A ±J spin glass on the honeycomb lattice, repeating every 32 sites

The infinite honeycomb lattice consists of the integer points (x, y) with x − y not divisible by 3, with metric R² = x² + xy + y². Spins σ = ±1 have H = −Σ J σσ′, with bonds on the pairs at R² = 1. The couplings have periods (4,4) and (−4,8). A cell's sites are a (1,0), b (0,1), c (2,1), d (0,2), e (1,2), f (3,2), g (−1,3), h (1,3), i (2,3), j (4,3), k (−1,4), l (0,4), m (2,4), n (3,4), o (−2,5), p (0,5), q (1,5), r (3,5), s (−2,6), t (−1,6), u (1,6), v (2,6), w (−3,7), x (−1,7), y (0,7), z (2,7), A (−2,8), B (0,8), C (1,8), D (−1,9), F (1,9), G (0,10). Two letters name a bond, which may cross into the next cell. Unless listed, J = 1.

Sample 1: J = −1 on ab, aw, aA, br, cA, de, eh, fi, gk, mn, BC.
Sample 2: J = −1 on br, ce, gk, gz, mq, os, oF, tx, xA, FG.
Sample 3: J = −1 on bd, br, cA, de, eh, fG, gk, gz, hi, hl, pq, pt, sw, vz, xy, xA, yB, BD.
Sample 4: J = −1 on ab, cA, eh, fD, gk, gz, hi, im, jn, ko, lp, mq, pt, st, sw, uy, xA, BD, CF.

Bound each sample's ground-state energy per cell, E₀, over all configurations of the infinite lattice.

Per cell, E = −S + 2W, where S is the sum of the strengths |J|, and W is that sum over the broken (positive) terms. A loop with a negative product of J is frustrated: it must break a bond. If such loops are weighted so that those through each term add to at most its strength, their total weight is at most W. Those tried here repeat no letter, and loops must close in the infinite lattice.

Sample 1 has S = 48. Its shortest candidates have 6 terms (abrnjw, bdgzvr, cAxyBD, dehlkg, fDBCFG, gkoFCz, mnrvuq, uvzCBy), and the best weights give W ≥ 4.
The certificate puts weight 1/2 on abrnjw, bdgzvr, cAxyBD, dehlkg, fDBCFG, gkoFCz, mnrvuq, uvzCBy. So E₀ ≥ −48 + 2·4 = −40.
Setting σ = −1 only on a, c, e, f, g, j, n, B, D, F, G, and reversing all spins with each step of (4,4), breaks dg, nr, yB, CF, so W = 4 and E₀ = −40.

Sample 2 has S = 48. Its shortest candidates have 6 terms (abdecA, abrnjw, cAxyBD, cehifD, dehlkg, fDBCFG, gkoFCz, himqpl, jwsoFG, klptso, mnrvuq, pquyxt), and the best weights give W ≥ 6.
The certificate puts weight 1/2 on abdecA, abrnjw, cAxyBD, cehifD, dehlkg, fDBCFG, gkoFCz, himqpl, jwsoFG, klptso, mnrvuq, pquyxt. So E₀ ≥ −48 + 2·6 = −36.
Setting σ = −1 only on c, k, o, q, r, u, v, x, y, z, B, C, D, F breaks cA, fD, kl, nr, oF, pq, so W = 6 and E₀ = −36. A ground state can break terms with spare strength only at zero density, and here these are aw, aA, bd, br, dg, fi, fG, gz, im, jn, jG, mn, rv, st, sw, tx, uv, uy, vz, xA, yB, zC, BC.

Sample 3 has S = 48. Its shortest candidates have 6 terms (abdecA, abrnjw, cAxyBD, fimnjG, himqpl, jwsoFG, klptso, pquyxt), and the best weights give W ≥ 4.
The certificate puts weight 1/2 on abdecA, abrnjw, cAxyBD, fimnjG, himqpl, jwsoFG, klptso, pquyxt. So E₀ ≥ −48 + 2·4 = −40.
Setting σ = −1 only on b, c, e, f, i, k, l, o, p, w, z, A, B, C, F, G, and reversing all spins with each step of (−4,8), breaks ab, im, os, xy, so W = 4 and E₀ = −40.

Sample 4 has S = 48. Its shortest candidates have 6 terms (awstxA, bdgzvr, cAxyBD, cehifD, fDBCFG, jwsoFG, mnrvuq, uvzCBy), and the best weights give W ≥ 4.
The certificate puts weight 1/2 on awstxA, bdgzvr, cAxyBD, cehifD, fDBCFG, jwsoFG, mnrvuq, uvzCBy. So E₀ ≥ −48 + 2·4 = −40.
Setting σ = +1 only on a, h, k, l, m, n, r, t, x, y, B, F, G, and reversing all spins with each step of (4,4) or (−4,8), breaks cD, rv, sw, BC, so W = 4 and E₀ = −40.

All this took 0.5 s, with the cell's loops already listed.